The saturation field of the spin-3/2 Heisenberg J₁–J₂ chain

Each site n ∈ ℤ has a spin Sₙ of length 3/2 (ħ = 1), and

H = H₀ − h Sᶻ_total, with H₀ = Σₙ [Sₙ·Sₙ₊₁ + 0.5 Sₙ·Sₙ₊₂].

Bracket h_sat, the least h at which the polarized state is a ground state.

Upper bounds are rounded up, after adding a tiny safety margin.

The polarized state has ⟨H₀⟩ = 9/4 + 0.5 × 9/4 = 3.375 per site. A magnon (one spin lowered by a step) of momentum k costs h + T(k), with T(k) = −4.5 + 3 cos k + 1.5 cos 2k.

With u = cos k, h + T = h + 3u² + 3u − 6. This is h at k = 0 and h − 6 at k = π. Over all k, the largest root in h occurs at cos k = −1/2. Below it a magnon lowers the energy, so h_sat ≥ h₁ = 6.75, where h + T = 3(u + 0.5)².

For each spin let ν = s − Sᶻ and β = S⁺/√(2s). Then, summing the quadratic form over sites, H = const + β†(h + T)β + V, with

V = Σₙ [νₙνₙ₊₁ + 0.5 νₙνₙ₊₂ + (h − 4.5) νₙ(νₙ − 1)/3].

At h = 6.75, with |A|² = A†A, β†(h + T)β = Σₙ [(1/4) |S⁺ₙ + S⁺ₙ₊₁ + S⁺ₙ₊₂|²]. Every part is nonnegative at h₁, so h_sat = h₁ exactly.

For comparison, H is the sum of the translates of

K = (1/2) (S₁·S₂ + S₂·S₃ + S₁·S₃) − h[(1/3) (Sᶻ₁ + Sᶻ₂ + Sᶻ₃)],

whose polarized state lies below all its states with 1, 2, 3 and 4 magnons beyond h ≈ 6.75000, 6.000, 5.250 and 4.500 respectively (no larger number needs more than the highest of these), so h_sat ≤ 6.75001.

With coupling g on Sₙ·Sₙ₊₂, the cluster S₁…S₄ confirms each h₁ as h_sat to 0.00001:

g | h₁ | reached at
−0.5 | 6 | k = π
0.25 | 6 | k = π
0.75 | 8 | cos k = −1/3
1 | 9.375 | cos k = −1/4
1.5 | 12.25 | cos k = −1/6
2 | 15.1875 | cos k = −1/8